Raising a lower bound with dressed operators: 4 electrons in 6 orbitals of carbon disulfide

Carbon disulfide (CS₂, SMILES S=C=S, with its heavy atoms numbered from the left). Bond lengths in Å: S1–C, C–S3 1.55. We keep 4 electrons in 6 localized RHF/cc-pVDZ orbitals, and freeze the other 34. Filled in the mean field: 1 = π(S1–C), 2 = π(C–S3). Empty: 3 = π*(S1–C–S3), 4 = outer π(S1–C–S3), 5 = outer π′(S1–C–S3), 6 = outer σ(S1–C–S3). Outer orbitals lie beyond the valence shells.

Let a_p and b_p remove an up and a down electron from orbital p, and E_pq = a_p†a_q + b_p†b_q. Then H = Σ h_pq E_pq + ½ Σ (pq|rs) (E_pq E_rs − δ_qr E_ps) is defined by these rounded integrals, with h_pq = h_qp and (pq|rs) = (qp|rs) = (rs|pq). Any others are set to zero. That can drop small repulsion integrals, apart from their mean field, which we add to h. With that and the rounding, this H is only a model of the active space. Energies are in millihartree.
h11 = −1319, h22 = −1319, h33 = −1113, h44 = −549, h55 = −498, h66 = −489, h12 = −100, h13 = 77, h14 = −60, h15 = 50, h23 = 77, h24 = 60, h25 = 50, h35 = 35
(11|11) = 429, (11|22) = 227, (11|33) = 347, (11|44) = 329, (11|55) = 301, (11|66) = 327, (22|22) = 429, (22|33) = 347, (22|44) = 329, (22|55) = 301, (22|66) = 327, (33|33) = 434, (33|44) = 350, (33|55) = 338, (33|66) = 343, (44|44) = 351, (44|55) = 297, (44|66) = 328, (55|55) = 303, (55|66) = 298, (66|66) = 337
(12|12) = 14, (13|13) = 79, (14|14) = 41, (15|15) = 29, (16|16) = 42, (23|23) = 79, (24|24) = 41, (25|25) = 29, (26|26) = 42, (34|34) = 24, (35|35) = 46, (36|36) = 25, (56|56) = 11
(11|12) = 11, (11|13) = 37, (11|14) = 49, (11|15) = −50, (11|23) = −69, (11|34) = −30, (11|45) = −10, (22|12) = 11, (22|13) = −69, (22|23) = 37, (22|24) = −49, (22|25) = −50, (22|34) = 30, (22|45) = 10, (33|12) = 36, (33|13) = −66, (33|14) = 36, (33|15) = −45, (33|23) = −66, (33|24) = −36, (33|25) = −45, (33|35) = 52, (44|12) = 14, (44|13) = −22, (44|14) = 33, (44|15) = −31, (44|23) = −22, (44|24) = −33, (44|25) = −31, (55|12) = 20, (55|13) = −34, (55|14) = 26, (55|15) = −20, (55|23) = −34, (55|24) = −26, (55|25) = −20, (55|35) = 18, (66|12) = 10, (66|13) = −14, (66|14) = 27, (66|15) = −26, (66|23) = −14, (66|24) = −27, (66|25) = −26
(12|13) = −25, (12|14) = 10, (12|23) = −25, (12|24) = −10, (12|35) = 20, (13|14) = −12, (13|23) = 13, (13|24) = 18, (13|25) = 20, (13|34) = −16, (13|35) = −38, (14|23) = −18, (15|23) = 20, (15|35) = −10, (23|24) = 12, (23|34) = 16, (23|35) = −38, (25|35) = −10

E₀ is the lowest energy of this finite-basis H for 4 electrons with total spin 0. ⟨H⟩ is linear in the moments γ_pq = ⟨E_pq⟩ and Γ(pq|rs) = ⟨E_pq E_rs⟩ − δ_qr γ_ps, the spin-free one- and two-electron reduced density matrices (RDMs). As H is real, we can take the state to be real, with γ_pq = γ_qp and Γ(pq|rs) = Γ(rs|pq) = Γ(qp|sr). Minimizing ⟨H⟩ over all values of the moments that meet a chosen set of necessary conditions is a semidefinite program, and gives a lower bound (the variational 2-RDM method, or bootstrap).

Our operators are the excitations E_pq, the triplet excitations M_pq = √6 b_p†a_q, the singlet pairs S_pq = b_q a_p + b_p a_q, the triplet pairs T_pq = √6 a_q a_p, the hole pairs S† and T†, and c_p = √2 a_p and c†. The square roots only clear fractions. Averaging a state over all directions of its spin leaves γ and Γ unchanged, so we always do so, for trial states too. Then γ and Γ determine the averages of our operators' products. Normal ordering gives
⟨S_pq†S_rs⟩ = Γ(pr|qs) + Γ(ps|qr)
⟨T_pq†T_rs⟩ = Γ(pr|qs) − Γ(ps|qr)

The N-representability conditions that we impose are:
- Sum rules, two for the number of electrons and one for the total spin: Σ γ_pp = 4, Σ_r Γ(pq|rr) = 3γ_pq and Σ_r Γ(pr|rq) = 0.
- Box bounds: 0 ≤ γ_pp ≤ 2, 0 ≤ Γ(pp|qq) ≤ 4, and any other γ is within ±1 and Γ within ±2.
- ⟨A†A⟩ ≥ 0 for each single operator A above.
- The square O†O has ⟨O†O⟩ ≥ 0 for every real combination O of the operators in a chosen basis, so that their moment matrix ⟨A†B⟩ is positive semidefinite. It has a block for each type of operator, and the constant 1 counts as type E. Complete blocks give the P (S, T), Q (S†, T†) and G (E, M) conditions.

This H is small enough to diagonalize, so we do that first. To make a trial state, we take the main kets of the exact lowest state, and optimize and round their amplitudes. This trial state, which we don't normalize, gives an upper bound. In its kets, pq creates the singlet pair a_p†b_q† + a_q†b_p†, and pp creates a_p†b_p†.
ψ = 500|11 22⟩ − 52|11 33⟩ − 52|22 33⟩ − 12|11 23⟩ − 12|13 22⟩ + 11|12 35⟩ − 10|11 44⟩ − 10|11 66⟩ − 10|22 44⟩ − 10|22 66⟩ − 7|11 55⟩ − 7|13 24⟩ + 7|14 23⟩ − 7|22 55⟩ − 6|11 34⟩ + 6|22 34⟩ + 4|11 35⟩ + 4|22 35⟩ + 3|33 44⟩ + 2|14 33⟩ − 2|15 33⟩ − 2|24 33⟩ − 2|25 33⟩ + 2|33 66⟩
Its energy is U ≈ −3564.174, and its correlation energy, counted from its first ket, is 26. The orbitals hold 1.97, 1.97, 0.05, 0.00, 0.00 and 0.00 electrons, each rounded separately. By the gap we mean U minus the lower bound, and by a gain or loss a rise or fall of the lower bound. We also solve with complete blocks beforehand, and use that bound and E₀ to judge our progress and decide when to stop.

We start with these operators in the basis:
Complete blocks: E, M
The bound is then −3577.69.

The solver's cost grows with the size of the moment matrix, so here we add dressed operators: fixed combinations of up to 4 terms, each of which takes only one row. To find candidates, we take the matrix that each block would have if it were complete, as 1 − θ times its value at the minimizer plus θ times its value in ψ. We search it for small submatrices with a negative eigenvalue, and round the lowest eigenvectors of the most promising. There are three ways to use each: imposing only its own square, adding it to the basis as one operator, so that it can mix with the others in its block, and adding each of its terms separately. Each way includes the one before. At each step we try each candidate as one operator, and keep the one that gains most. Afterwards we compare the three ways for the winner and a random sample of the others. Choices are made before rounding, and ties or very near ties are broken arbitrarily. Gains, losses and computed bounds follow from the rounded gaps, so a very small gain or loss shows as zero. Moments, matrix entries, weights and other diagnostics are each rounded from unrounded values, so they can disagree in the last digits, or show as zero when small. Numbers are computed in floating point unless they are called proved. Proved bounds are rounded outwards, and the windows between them come from the printed numbers, as do percentages. By the minimizer we mean the optimal moments, taken near their analytic centre if they aren't unique.

The dual solution is a certificate: it writes ⟨H⟩ as the bound plus nonnegative terms, such as weighted squares. A term's slack is its value in ψ, so the slacks add up to the gap and show where the bound, or ψ, falls short. In a tight certificate, an operator's square can therefore have a large weight only if the operator nearly annihilates ψ. A certificate's split into squares isn't unique, so squares that we quote in different places can come from different splits. If a square averages to −v at the minimizer, forcing it up to zero should raise the bound by about kv²/2, where k is its stiffness. A new operator often gains more than that, since it allows other squares too. One extra solve gives the stiffness of every square: 1/k = gᵀ(∇²Φ)⁻¹g, where g is the gradient of that average with respect to the independent moments, and Φ = −μ Σ log det is the interior-point solver's barrier, summed over the blocks and scalar inequalities, at the central path's point with μ = gap/200.

Step 1. The gap is 13.52. We try 10 candidates, and show 6.
Slack in each block or other part of the certificate, leaving out any that rounds to zero: box bounds 0.1, single operators 1.7, E 5.4, M 6.3.
Terms with most slack, taking at most one from each block: the square of M34 + 0.55 M12 − 0.55 M21 − 0.4 M15 + … with weight 30 has 1.6; the square of E34 − 0.74 E13 + 0.74 E23 − 0.63 E11 + … with weight 57 has 1.4; the square of T14 with weight 83 has 0.36.
The off-diagonal moments that lower the minimizer's energy most, relative to ψ, are Γ(13|13) = −0.28 (−0.20 in ψ; coefficient 79 in ⟨H⟩, counting every term with this moment), Γ(23|23) = −0.28 (−0.20 in ψ; coefficient 79 in ⟨H⟩), Γ(16|16) = −0.12 (−0.04 in ψ; coefficient 42 in ⟨H⟩) and Γ(26|26) = −0.12 (−0.04 in ψ; coefficient 42 in ⟨H⟩).
The minimizer has Γ(11|55) = 0 (0.0029 in ψ) and Γ(15|51) = 0 (−0.0014 in ψ; coefficient 29 in ⟨H⟩). For A = T15, B = T23 and C = T13,
⟨A†A⟩ = Γ(11|55) − Γ(15|51) = 0
⟨A†B⟩ = Γ(12|53) − Γ(13|52) = −0.020, ⟨B†B⟩ = Γ(22|33) − Γ(23|32) = 0.10
⟨A†C⟩ = Γ(11|35) − Γ(13|51) = −0.013, ⟨B†C⟩ = Γ(12|33) − Γ(13|32) = 0.00, ⟨C†C⟩ = Γ(11|33) − Γ(13|31) = 0.10
So O = A + 0.2B + 0.1C has ⟨O†O⟩ = −0.0056, against 0.00064 in ψ.
θ | O | ⟨O†O⟩ | in ψ | k | kv²/2 | gain from its square | as one operator | as separate terms
0 | S33 + S66 + 0.2 S11 + 0.2 S22 | −0.22 | 0.051 | 120 | 2.9 | 2.43 | 2.43 | 3.47
0.7 | S66 + 0.9 S33 + 0.14 S22 + 0.1 S11 | −0.15 | 0.006 | 220 | 2.5 | 1.86 | 1.86 | 3.47
0.7 | S11† + S22† + 0.2 S33† + 0.1 S44† | −0.23 | 0.027 | 120 | 3.2 | 3.97 | 3.97 | 4.24
0 | T15 + 0.2 T23 + 0.1 T13 | −0.0056 | 0.00064 | 9200 | 0.14 | 0.40 | 0.40 | 0.41
0 | T15 − T25 | −0.010 | 0.0046 | 890 | 0.04 | 0.11 | 0.11 | 0.11
0.7 | T15 + T25 + 0.3 T13 + 0.3 T23 | −0.012 | 0.0003 | 780 | 0.06 | 0.12 | 0.12 | 0.75
We keep S11† + S22† + 0.2 S33† + 0.1 S44†. To see why S11† and S33† go together, note that S11†|22 33⟩ = S33†|11 22⟩. These kets have amplitudes −52 and 500 in ψ, so they cancel in S11† + 0.1 S33†. Its square averages to 0.0059 in ψ, against 0.048 for S11† alone.

Step 2. The gap is 9.55. We try 10 candidates, and show 5.
Slack by part: single operators 1.5, E 3.7, M 3.4, S† 1.0.
Terms with most slack: the square of S11† + S22† + 0.2 S33† + 0.1 S44† with weight 37 has 1.0; the square of E16 − E26 + 0.07 E61 − 0.07 E62 + … with weight 89 has 0.8; the square of M15 − M25 − 0.45 M34 − 0.36 M13 + … with weight 26 has 0.7.
The minimizer has Γ(22|55) = 0.0000 (0.0029 in ψ) and Γ(12|35) = −0.015 (−0.010 in ψ; coefficient 40 in ⟨H⟩). For A = T25, B = T14 and C = T13,
⟨A†A⟩ = Γ(22|55) − Γ(25|52) = 0
⟨A†B⟩ = Γ(12|45) − Γ(15|42) = 0.000, ⟨B†B⟩ = Γ(11|44) − Γ(14|41) = 0
⟨A†C⟩ = Γ(12|35) − Γ(15|32) = −0.022, ⟨B†C⟩ = Γ(11|34) − Γ(13|41) = 0.016, ⟨C†C⟩ = Γ(11|33) − Γ(13|31) = 0.09
So O = A − 0.7B + 0.3C has ⟨O†O⟩ = −0.012, against 0.0014 in ψ.
θ | O | ⟨O†O⟩ | in ψ | k | kv²/2 | gain from its square | as one operator | as separate terms
0.7 | S66 + 0.9 S33 + 0.1 S11 + 0.1 S22 | −0.14 | 0.003 | 250 | 2.5 | 1.23 | 1.23 | 3.20
0 | S66 + 0.6 S33 + 0.1 S22 | −0.051 | 0.028 | 630 | 0.82 | 0.49 | 0.49 | 0.71
0 | S55 + 0.05 S22 | −0.0087 | 0.0059 | 6500 | 0.25 | 0.32 | 0.32 | 0.33
0 | S11† + S22† + 0.3 S33† + 0.12 S66† | −0.036 | 0.072 | 340 | 0.22 | 0.19 | 1.51 | 2.08
0 | T25 − 0.7 T14 + 0.3 T13 | −0.012 | 0.0014 | 2600 | 0.19 | 0.35 | 0.35 | 0.49
We keep S11† + S22† + 0.3 S33† + 0.12 S66†. Since S22† puts an electron into the nearly full π(C–S3), it nearly annihilates ψ, and its square averages to only 0.048 there.

Step 3. The gap is 8.04. We try 8 candidates, and show 4.
Off the diagonal, the energy is lowered most by Γ(16|16) = −0.10 (−0.04 in ψ; coefficient 42 in ⟨H⟩), Γ(26|26) = −0.10 (−0.04 in ψ; coefficient 42 in ⟨H⟩), Γ(14|14) = −0.09 (−0.04 in ψ; coefficient 41 in ⟨H⟩) and Γ(24|24) = −0.09 (−0.04 in ψ; coefficient 41 in ⟨H⟩).
The minimizer has Γ(36|36) = −0.016 (0.008 in ψ; coefficient 25 in ⟨H⟩), Γ(11|11) = 1.96, Γ(12|12) = 0.02, Γ(13|13) = −0.21, Γ(16|16) = −0.10, Γ(22|22) = 1.96, Γ(23|23) = −0.21, Γ(26|26) = −0.10, Γ(33|33) = 0.045 and Γ(66|66) = 0.004. For O = S66 + 0.9 S33 + 0.1 S11 + 0.1 S22,
⟨O†O⟩ = 2Γ(66|66) + 1.62Γ(33|33) + 0.02Γ(11|11) + 0.02Γ(22|22) + 3.6Γ(36|36) + 0.4Γ(16|16) + 0.4Γ(26|26) + 0.36Γ(13|13) + 0.36Γ(23|23) + 0.04Γ(12|12) = 0.159 (diagonal) − 0.288 (cross terms) = −0.129, against 0.003 in ψ.
θ | O | ⟨O†O⟩ | in ψ | k | kv²/2 | gain from its square | as one operator | as separate terms
0 | S66 + 0.9 S33 + 0.1 S11 + 0.1 S22 | −0.13 | 0.003 | 270 | 2.3 | 0.82 | 0.82 | 2.20
0 | S66 + 0.6 S33 + 0.1 S22 | −0.046 | 0.028 | 670 | 0.71 | 0.41 | 0.41 | 0.56
0 | S55 + 0.05 S11 | −0.0083 | 0.0059 | 6700 | 0.23 | 0.29 | 0.29 | 0.29
0.7 | T15 + 0.5 T24 + 0.3 T23 | −0.010 | 0.0011 | 4200 | 0.21 | 0.39 | 0.39 | 0.50
We keep S66 + 0.9 S33 + 0.1 S11 + 0.1 S22. Note that S33|11 33⟩ = S22|11 22⟩. These kets have amplitudes −52 and 500 in ψ, so they cancel in S33 + 0.1 S22. Its square averages to 0.043 in ψ, against 0.085 for S33 alone.

Step 4. The gap is 7.22. We try 9 candidates, and show 4.
The minimizer has Γ(15|15) = −0.10 (−0.03 in ψ; coefficient 29 in ⟨H⟩), Γ(14|14) = −0.09 (−0.04 in ψ; coefficient 41 in ⟨H⟩), Γ(45|45) = −0.0014 (0.0011 in ψ; coefficient 0 in ⟨H⟩), Γ(11|11) = 1.96, Γ(44|44) = 0.001 and Γ(55|55) = 0.001. For O = S55 + 0.9 S44 + 0.1 S11,
⟨O†O⟩ = 2Γ(55|55) + 1.62Γ(44|44) + 0.02Γ(11|11) + 3.6Γ(45|45) + 0.4Γ(15|15) + 0.36Γ(14|14) = 0.002 + 0.002 + 0.039 − 0.005 − 0.040 − 0.032 = −0.034, against 0.022 in ψ.
θ | O | ⟨O†O⟩ | in ψ | k | kv²/2 | gain from its square | as one operator | as separate terms
0 | S55 + 0.9 S44 + 0.1 S11 + 0.1 S22 | −0.063 | 0.037 | 530 | 1.1 | 1.36 | 2.99 | 3.52
0 | S55 + 0.9 S44 + 0.1 S11 | −0.034 | 0.022 | 950 | 0.55 | 0.84 | 2.41 | 2.55
0.7 | T25 − 0.5 T14 + 0.3 T13 | −0.0092 | 0.0011 | 4400 | 0.19 | 0.34 | 0.34 | 0.46
0 | T25 − 0.8 T14 + 0.4 T13 | −0.013 | 0.0023 | 1900 | 0.16 | 0.25 | 0.25 | 0.46
We keep S55 + 0.9 S44 + 0.1 S11 + 0.1 S22. Since S44 takes an electron from the nearly empty outer π(S1–C–S3), it nearly annihilates ψ, and its square averages to only 0.0032 there.

Step 5. The gap is 4.23. We try 8 candidates, and show 5.
Terms with most slack: the square of S66 + 0.97 S55 + 0.9 S33 + 0.87 S44 + … with weight 23 has 0.6; the square of M45 + 0.78 M13 − 0.78 M23 + 0.6 M54 + … with weight 26 has 0.41; the square of S11† + S22† + 0.23 S33† + 0.07 S44† + … with weight 29 has 0.33.
Off the diagonal, the energy is lowered most by Γ(16|16) = −0.07 (−0.04 in ψ; coefficient 42 in ⟨H⟩), Γ(26|26) = −0.07 (−0.04 in ψ; coefficient 42 in ⟨H⟩) and Γ(13|25) = −0.065 (−0.042 in ψ; coefficient 40 in ⟨H⟩).
The minimizer has Γ(16|16) = −0.075 (−0.04 in ψ; coefficient 42 in ⟨H⟩), Γ(26|26) = −0.075 (−0.04 in ψ; coefficient 42 in ⟨H⟩), Γ(14|14) = −0.054 (−0.040 in ψ; coefficient 41 in ⟨H⟩), Γ(11|11) = 1.96, Γ(12|12) = 0.02, Γ(22|22) = 1.96, Γ(24|24) = −0.054, Γ(44|44) = 0.0008, Γ(46|46) = 0.0020 and Γ(66|66) = 0.0029. For O = S66 + 0.9 S44 + 0.06 S11 + 0.06 S22,
⟨O†O⟩ = 2Γ(66|66) + 1.62Γ(44|44) + 0.0072Γ(11|11) + 0.0072Γ(22|22) + 3.6Γ(46|46) + 0.24Γ(16|16) + 0.24Γ(26|26) + 0.216Γ(14|14) + 0.216Γ(24|24) + 0.0144Γ(12|12) = 0.0353 (diagonal) − 0.0518 (cross terms) = −0.0165, against 0.0039 in ψ.
θ | O | ⟨O†O⟩ | in ψ | k | kv²/2 | gain from its square | as one operator | as separate terms
0 | S66 + 0.9 S44 + 0.06 S11 + 0.06 S22 | −0.017 | 0.0039 | 1800 | 0.26 | 0.37 | 0.49 | 1.58
0 | S66 + 0.04 S11 + 0.04 S22 | −0.0055 | 0.0032 | 20000 | 0.30 | 0.36 | 0.53 | 1.56
0.7 | S44 + S66 + 0.05 S11 + 0.05 S22 | −0.016 | 0.0008 | 1700 | 0.22 | 0.39 | 0.56 | 1.58
0 | S11† + S22† + 0.18 S33† + 0.07 S66† | −0.0040 | 0.019 | 1400 | 0.01 | 0.02 | 0.26 | 0.36
0 | T34 + 0.03 T12 | −0.0052 | 0.00044 | 12000 | 0.16 | 0.17 | 0.17 | 0.17
We keep S44 + S66 + 0.05 S11 + 0.05 S22. Note that S44|11 44⟩ = S22|11 22⟩. These kets have amplitudes −10 and 500 in ψ, so they cancel in S44 + 0.02 S22. Its square averages to 0.0016 in ψ, against 0.0032 for S44 alone.

Step 6. The gap is 3.67. We try 9 candidates, and show 5.
The minimizer has Γ(15|15) = −0.060 (−0.027 in ψ; coefficient 29 in ⟨H⟩), Γ(25|25) = −0.060 (−0.027 in ψ; coefficient 29 in ⟨H⟩), Γ(16|16) = −0.063 (−0.040 in ψ; coefficient 42 in ⟨H⟩), Γ(11|11) = 1.96, Γ(12|12) = 0.02, Γ(22|22) = 1.96, Γ(26|26) = −0.063, Γ(55|55) = 0.0020, Γ(56|56) = 0.0015 and Γ(66|66) = 0.0021. For O = S66 + 0.9 S55 + 0.06 S11 + 0.06 S22,
⟨O†O⟩ = 2Γ(66|66) + 1.62Γ(55|55) + 0.0072Γ(11|11) + 0.0072Γ(22|22) + 3.6Γ(56|56) + 0.24Γ(16|16) + 0.24Γ(26|26) + 0.216Γ(15|15) + 0.216Γ(25|25) + 0.0144Γ(12|12) = 0.0357 (diagonal) − 0.0505 (cross terms) = −0.0148, against 0.0062 in ψ.
θ | O | ⟨O†O⟩ | in ψ | k | kv²/2 | gain from its square | as one operator | as separate terms
0 | S66 + 0.9 S55 + 0.06 S11 + 0.06 S22 | −0.015 | 0.0062 | 2000 | 0.23 | 0.30 | 0.46 | 1.02
0.7 | S66 + 0.8 S55 + 0.04 S11 + 0.04 S22 | −0.011 | 0.0007 | 3500 | 0.21 | 0.31 | 0.55 | 1.02
0 | S66 + 0.03 S11 + 0.03 S22 | −0.0039 | 0.00082 | 40000 | 0.30 | 0.29 | 0.36 | 1.02
0 | T25 + 0.2 T13 | −0.0042 | 0.0012 | 12000 | 0.11 | 0.19 | 0.19 | 0.19
0 | T34 + 0.03 T12 | −0.0046 | 0.00044 | 12000 | 0.13 | 0.16 | 0.16 | 0.16
We keep S66 + 0.8 S55 + 0.04 S11 + 0.04 S22. Note that S66|11 66⟩ = S22|11 22⟩. These kets have amplitudes −10 and 500 in ψ, so they cancel in S66 + 0.02 S22. Its square averages to 0.0016 in ψ, against 0.0032 for S66 alone.

Step 7. The gap is 3.12. We try 7 candidates, and show 5.
Slack by part: single operators 0.13, E 1.27, M 1.01, S 0.36, S† 0.35.
Off the diagonal, the energy is lowered most by Γ(13|25) = −0.058 (−0.042 in ψ; coefficient 40 in ⟨H⟩), Γ(15|23) = −0.058 (−0.042 in ψ; coefficient 40 in ⟨H⟩), Γ(11|14) = −0.008 (−0.003 in ψ; coefficient 98 in ⟨H⟩) and Γ(22|24) = 0.008 (0.003 in ψ; coefficient −98 in ⟨H⟩).
The minimizer has Γ(11|55) = 0.0008 (0.0029 in ψ) and Γ(22|55) = 0.0008 (0.0029 in ψ). For A = T15, B = T25, C = T13 and D = T23,
⟨A†A⟩ = Γ(11|55) − Γ(15|51) = 0.0015
⟨A†B⟩ = Γ(12|55) − Γ(15|52) = 0.0034, ⟨B†B⟩ = Γ(22|55) − Γ(25|52) = 0.0015
⟨A†C⟩ = Γ(11|35) − Γ(13|51) = −0.008, ⟨B†C⟩ = Γ(12|35) − Γ(15|32) = −0.019, ⟨C†C⟩ = Γ(11|33) − Γ(13|31) = 0.075
⟨A†D⟩ = Γ(12|53) − Γ(13|52) = −0.019, ⟨B†D⟩ = Γ(22|35) − Γ(23|52) = −0.008, ⟨C†D⟩ = Γ(12|33) − Γ(13|32) = −0.004, ⟨D†D⟩ = Γ(22|33) − Γ(23|32) = 0.075
So O = A + B + 0.4C + 0.4D has ⟨O†O⟩ = −0.011, against 0.0017 in ψ.
θ | O | ⟨O†O⟩ | in ψ | k | kv²/2 | gain from its square | as one operator | as separate terms
0 | S66 − 0.8 S44 − 0.7 S55 | −0.0090 | 0.00026 | 4200 | 0.17 | 0.30 | 0.47 | 0.47
0.7 | S66 − 0.7 S44 − 0.6 S55 | −0.0078 | 0.00004 | 6600 | 0.20 | 0.34 | 0.47 | 0.47
0.7 | T15 + T25 + 0.3 T13 + 0.3 T23 | −0.010 | 0.0003 | 2800 | 0.14 | 0.19 | 0.19 | 0.58
0 | T15 + T25 + 0.4 T13 + 0.4 T23 | −0.011 | 0.0017 | 2400 | 0.15 | 0.18 | 0.18 | 0.58
0.7 | T25 + 0.2 T13 + 0.1 T23 | −0.0041 | 0.00064 | 11000 | 0.09 | 0.13 | 0.13 | 0.14
We keep S66 − 0.8 S44 − 0.7 S55.

Step 8. The gap is 2.652. We try 8 candidates, and show 6.
Terms with most slack: the square of S11† + S22† + 0.23 S33† + 0.07 S44† + … with weight 31 has 0.35; the square of E35 − 0.47 E13 − 0.47 E23 − 1.05 + … with weight 159 has 0.31.
The minimizer has Γ(12|66) = 0.005 (0.000 in ψ; coefficient 20 in ⟨H⟩) and Γ(16|62) = −0.0024 (0.0000 in ψ; coefficient 0 in ⟨H⟩). For A = T16 and B = T26,
⟨A†A⟩ = Γ(11|66) − Γ(16|61) = 0.000
⟨A†B⟩ = Γ(12|66) − Γ(16|62) = 0.0073, ⟨B†B⟩ = Γ(22|66) − Γ(26|62) = 0.000
So O = A − B has ⟨O†O⟩ = −0.015, against 0.0047 in ψ.
θ | O | ⟨O†O⟩ | in ψ | k | kv²/2 | gain from its square | as one operator | as separate terms
0 | S35 − 0.9 S66 + 0.1 S12 | −0.011 | 0.012 | 770 | 0.047 | 0.018 | 0.076 | 0.222
0.7 | S35 − 0.9 S66 + 0.3 S33 + 0.06 S12 | −0.017 | 0.0009 | 1600 | 0.23 | 0.112 | 0.209 | 0.222
0 | S24 + 0.4 S13 − 0.3 S35 | −0.0041 | 0.0013 | 14000 | 0.12 | 0.137 | 0.195 | 0.292
0.7 | T15 + 0.2 T23 + 0.1 T13 | −0.0038 | 0.00064 | 10000 | 0.072 | 0.088 | 0.088 | 0.094
0.7 | T15 + T25 + 0.3 T13 + 0.3 T23 | −0.0082 | 0.00035 | 2700 | 0.091 | 0.126 | 0.126 | 0.363
0 | T16 − T26 | −0.015 | 0.0047 | 1200 | 0.14 | 0.125 | 0.125 | 0.125
We keep S35 − 0.9 S66 + 0.3 S33 + 0.06 S12. Note that S35|12 35⟩ = −2 S12|11 22⟩. These kets have amplitudes 11 and 500 in ψ, so they cancel in S35 + 0.044 S12. Its square averages to 0.00060 in ψ, against 0.0043 for S35 alone.

Step 9. The gap is 2.443. We try 9 candidates, and show 4.
The minimizer has Γ(12|44) = 0.0018 (0.0000 in ψ; coefficient 28 in ⟨H⟩) and Γ(11|44) = 0.001 (0.004 in ψ). For A = S14, B = S24, C = S13 and D = S23,
⟨A†A⟩ = Γ(11|44) + Γ(14|41) = 0.0018
⟨A†B⟩ = Γ(12|44) + Γ(14|42) = 0.0000, ⟨B†B⟩ = Γ(22|44) + Γ(24|42) = 0.0018
⟨A†C⟩ = Γ(11|34) + Γ(13|41) = 0.0039, ⟨B†C⟩ = Γ(12|34) + Γ(14|32) = −0.0114, ⟨C†C⟩ = Γ(11|33) + Γ(13|31) = 0.030
⟨A†D⟩ = Γ(12|43) + Γ(13|42) = 0.0114, ⟨B†D⟩ = Γ(22|34) + Γ(23|42) = −0.0039, ⟨C†D⟩ = Γ(12|33) + Γ(13|32) = 0.004, ⟨D†D⟩ = Γ(22|33) + Γ(23|32) = 0.030
So O = A − B − 0.4C − 0.4D has ⟨O†O⟩ = −0.010, against 0.0029 in ψ.
θ | O | ⟨O†O⟩ | in ψ | k | kv²/2 | gain from its square | as one operator | as separate terms
0 | S24 + 0.4 S13 − 0.3 S35 | −0.0038 | 0.0013 | 13000 | 0.094 | 0.106 | 0.179 | 0.219
0 | S14 − S24 − 0.4 S13 − 0.4 S23 | −0.010 | 0.0029 | 2200 | 0.11 | 0.138 | 0.347 | 0.413
0.7 | S14 − 0.4 S23 + 0.3 S35 − 0.01 S22 | −0.0044 | 0.00078 | 14000 | 0.14 | 0.142 | 0.198 | 0.242
0.7 | T15 + T25 + 0.3 T13 + 0.3 T23 | −0.010 | 0.0003 | 2800 | 0.14 | 0.170 | 0.170 | 0.402
We keep S14 − S24 − 0.4 S13 − 0.4 S23.

Step 10. The gap is 2.096. We try 9 candidates, and show 5.
Off the diagonal, the energy is lowered most by Γ(11|14) = −0.012 (−0.003 in ψ; coefficient 98 in ⟨H⟩), Γ(22|24) = 0.012 (0.003 in ψ; coefficient −98 in ⟨H⟩), γ13 = −0.046 (−0.041 in ψ; coefficient 154 in ⟨H⟩) and γ23 = −0.046 (−0.041 in ψ; coefficient 154 in ⟨H⟩).
θ | O | ⟨O†O⟩ | in ψ | k | kv²/2 | gain from its square | as one operator | as separate terms
0 | S15 + S25 + 0.6 S14 − 0.6 S24 | −0.0058 | 0.0014 | 3500 | 0.059 | 0.067 | 0.133 | 0.194
0 | S11† + S22† + 0.2 S33† + 0.05 S66† | −0.000087 | 0.013 | 2900 | <0.001 | 0.000 | 0.157 | 0.169
0 | T16 − T26 | −0.0053 | 0.0047 | 2400 | 0.034 | 0.065 | 0.065 | 0.065
0.7 | T34 + 0.05 T23 + 0.03 T12 | −0.0020 | 0.00037 | 17000 | 0.034 | 0.063 | 0.063 | 0.064
0 | T25 − 0.6 T14 + 0.3 T13 | −0.0039 | 0.0012 | 5200 | 0.040 | 0.046 | 0.046 | 0.047
We keep S11† + S22† + 0.2 S33† + 0.05 S66†.

Step 11. The gap is 1.939. We try 6 candidates, and show 5.
Terms with most slack: the square of M45 + 0.85 M54 + 0.76 M13 − 0.76 M23 + … with weight 28 has 0.23; the square of S11† + S22† + 0.21 S33† + 0.04 S44† + … with weight 33 has 0.20.
θ | O | ⟨O†O⟩ | in ψ | k | kv²/2 | gain from its square | as one operator | as separate terms
0 | S16 − S26 | −0.0018 | 0.0016 | 14000 | 0.023 | 0.034 | 0.034 | 0.034
0 | S15 + S25 + 0.6 S14 − 0.6 S24 | −0.0048 | 0.0014 | 3200 | 0.037 | 0.039 | 0.108 | 0.173
0.7 | T15 + T25 + 0.3 T13 + 0.3 T23 | −0.0058 | 0.00035 | 4700 | 0.079 | 0.103 | 0.103 | 0.228
0 | T25 − 0.6 T14 + 0.3 T13 | −0.0039 | 0.0012 | 5100 | 0.039 | 0.043 | 0.043 | 0.044
0 | T15 + 0.6 T24 + 0.3 T23 | −0.0039 | 0.0012 | 5100 | 0.039 | 0.043 | 0.043 | 0.044
We keep S15 + S25 + 0.6 S14 − 0.6 S24.

Step 12. The gap is 1.831. We try 8 candidates, and show 5.
Slack by part: single operators 0.03, E 0.71, M 0.57, S 0.32, S† 0.20.
θ | O | ⟨O†O⟩ | in ψ | k | kv²/2 | gain from its square | as one operator | as separate terms
0 | S16 − S26 | −0.0018 | 0.0016 | 15000 | 0.024 | 0.027 | 0.027 | 0.027
0.7 | S35 + 0.1 S33 − 0.06 S13 + 0.044 S12 | −0.00037 | 0.00010 | 220000 | 0.015 | 0.020 | 0.120 | 0.138
0 | T15 − T25 | −0.0054 | 0.0046 | 2900 | 0.042 | 0.061 | 0.061 | 0.061
0 | T16 − T26 | −0.0055 | 0.0047 | 2500 | 0.038 | 0.055 | 0.055 | 0.055
0.7 | T15 + 0.4 T24 + 0.3 T23 + 0.3 T34 | −0.0043 | 0.00070 | 6400 | 0.059 | 0.065 | 0.065 | 0.067
We keep S35 + 0.1 S33 − 0.06 S13 + 0.044 S12.

Step 13. The gap is 1.711. We try 8 candidates, and show 5.
θ | O | ⟨O†O⟩ | in ψ | k | kv²/2 | gain from its square | as one operator | as separate terms
0 | S25 − 0.7 S66 + 0.6 S55 + 0.3 S13 | −0.0036 | 0.0012 | 1700 | 0.011 | 0.008 | 0.027 | 0.072
0.7 | S55 − 0.9 S15 − 0.7 S66 − 0.2 S23 | −0.0031 | 0.00052 | 1800 | 0.009 | 0.007 | 0.039 | 0.115
0 | T25 − 0.6 T15 + 0.2 T13 | −0.0056 | 0.0016 | 6000 | 0.094 | 0.125 | 0.125 | 0.131
0.7 | T25 − 0.4 T15 + 0.2 T13 − 0.2 T34 | −0.0049 | 0.0010 | 7700 | 0.092 | 0.120 | 0.120 | 0.142
0 | T15 − 0.7 T25 + 0.2 T23 | −0.0055 | 0.0019 | 5200 | 0.079 | 0.103 | 0.103 | 0.112
We keep T25 − 0.6 T15 + 0.2 T13.

Step 14. The gap is 1.586. We try 8 candidates, and show 5.
θ | O | ⟨O†O⟩ | in ψ | k | kv²/2 | gain from its square | as one operator | as separate terms
0 | S16 − S26 | −0.0017 | 0.0016 | 14000 | 0.020 | 0.015 | 0.015 | 0.015
0.7 | S45 + 0.8 S34 − 0.1 S33 − 0.02 S11 | −0.0015 | 0.00011 | 15000 | 0.017 | 0.019 | 0.034 | 0.040
0.7 | T15 + 0.2 T23 + 0.1 T13 | −0.0025 | 0.00064 | 9200 | 0.029 | 0.032 | 0.054 | 0.067
0 | T16 − T26 | −0.0050 | 0.0047 | 2300 | 0.029 | 0.026 | 0.026 | 0.026
0.7 | T15 + 0.4 T24 + 0.3 T23 + 0.3 T34 | −0.0041 | 0.00070 | 6400 | 0.054 | 0.060 | 0.061 | 0.088
We keep T15 + 0.4 T24 + 0.3 T23 + 0.3 T34.

Step 15. The gap is 1.525. We try 8 candidates, and show 5.
θ | O | ⟨O†O⟩ | in ψ | k | kv²/2 | gain from its square | as one operator | as separate terms
0 | S25 − 0.8 S66 + 0.7 S55 + 0.2 S13 | −0.0022 | 0.00086 | 1700 | 0.004 | 0.001 | 0.014 | 0.029
0 | S16 − 0.9 S26 | −0.0014 | 0.0014 | 17000 | 0.017 | 0.012 | 0.012 | 0.012
0.7 | S45 − 0.8 S66 + 0.6 S44 + 0.1 S55 | −0.0017 | 0.00005 | 2800 | 0.004 | 0.005 | 0.010 | 0.010
0.7 | T25 − 0.5 T14 + 0.3 T13 − 0.3 T34 | −0.0029 | 0.00079 | 12000 | 0.050 | 0.058 | 0.059 | 0.071
0 | T25 − 0.9 T14 + 0.3 T13 | −0.0030 | 0.0021 | 4700 | 0.021 | 0.024 | 0.025 | 0.039
We keep T25 − 0.5 T14 + 0.3 T13 − 0.3 T34.

Step 16. The gap is 1.466. We try 7 candidates, and show 4.
Off the diagonal, the energy is lowered most by Γ(22|24) = 0.009 (0.003 in ψ; coefficient −98 in ⟨H⟩), Γ(15|15) = −0.048 (−0.027 in ψ; coefficient 29 in ⟨H⟩), Γ(25|25) = −0.047 (−0.027 in ψ; coefficient 29 in ⟨H⟩) and Γ(11|14) = −0.008 (−0.003 in ψ; coefficient 98 in ⟨H⟩).
θ | O | ⟨O†O⟩ | in ψ | k | kv²/2 | gain from its square | as one operator | as separate terms
0 | S16 − S26 | −0.0013 | 0.0016 | 14000 | 0.012 | 0.009 | 0.009 | 0.009
0.7 | S45 + 0.7 S34 − 0.4 S66 − 0.02 S11 | −0.0015 | 0.00012 | 7200 | 0.008 | 0.010 | 0.022 | 0.033
0 | S45 + 0.6 S14 + 0.5 S34 − 0.2 S23 | −0.0015 | 0.00045 | 9100 | 0.010 | 0.011 | 0.032 | 0.085
0.7 | T34 − 0.3 T15 + 0.3 T25 + 0.029 T12 | −0.0010 | 0.00037 | 15000 | 0.008 | 0.009 | 0.012 | 0.020
We keep S45 + 0.6 S14 + 0.5 S34 − 0.2 S23.

With 16 dressed operators, the bound is −3565.608 and the gap is 1.434. We stop here to keep the program small. The operators' squares alone would leave a gap of 4.34, and their separate terms (28 operators) would leave 1.284.
For comparison, a greedy search with up to 16 plain operators picks these, with the gap after each: S11†, S22†, S33† and S44† → 9.28; S66† → 7.47; S55† → 6.05; S11, S22, S33 and S66 → 4.46; S44 → 3.51; S55 → 2.336; S35† → 2.218; S12 and S35 → 2.030; S15 → 1.959.

Completing every block, which gives all of P, Q and G, would leave a gap of 0.871. Adding the T1 and T2 conditions as well, ⟨O†O + OO†⟩ ≥ 0 for every cubic O, would leave 0.161.

The sum-of-squares certificate for the conditions that we chose, rounded to rational numbers and verified in exact arithmetic, proves E₀ ≥ −3565.608. These are some of its main squares:
weight | operator | slack
238 | M44 + 0.9 M22 + 0.9 M11 + 0.82 M33 + … | 0.004
118 | E24 + 0.41 E13 − 0.4 E34 − 0.33 E35 + … | 0.05
114 | E14 − 0.51 E34 − 0.41 E23 + 0.38 E35 + … | 0.07
82 | M55 + 0.91 M33 + 0.45 M12 + 0.45 M21 + … | 0.02
55 | E23 + 0.95 E13 − 0.89 E35 + 1.64 + … | 0.12
42 | M34 + 0.39 M13 − 0.35 M23 − 0.22 M11 + … | 0.08

With the trial state, we have proved −3565.608 ≤ E₀ ≤ −3564.173, a window of 1.435, or 5.5% of ψ's correlation energy. Our earlier diagonalization gave E₀ ≈ −3564.329, so the lower bound is off by 1.279 and the upper by 0.156.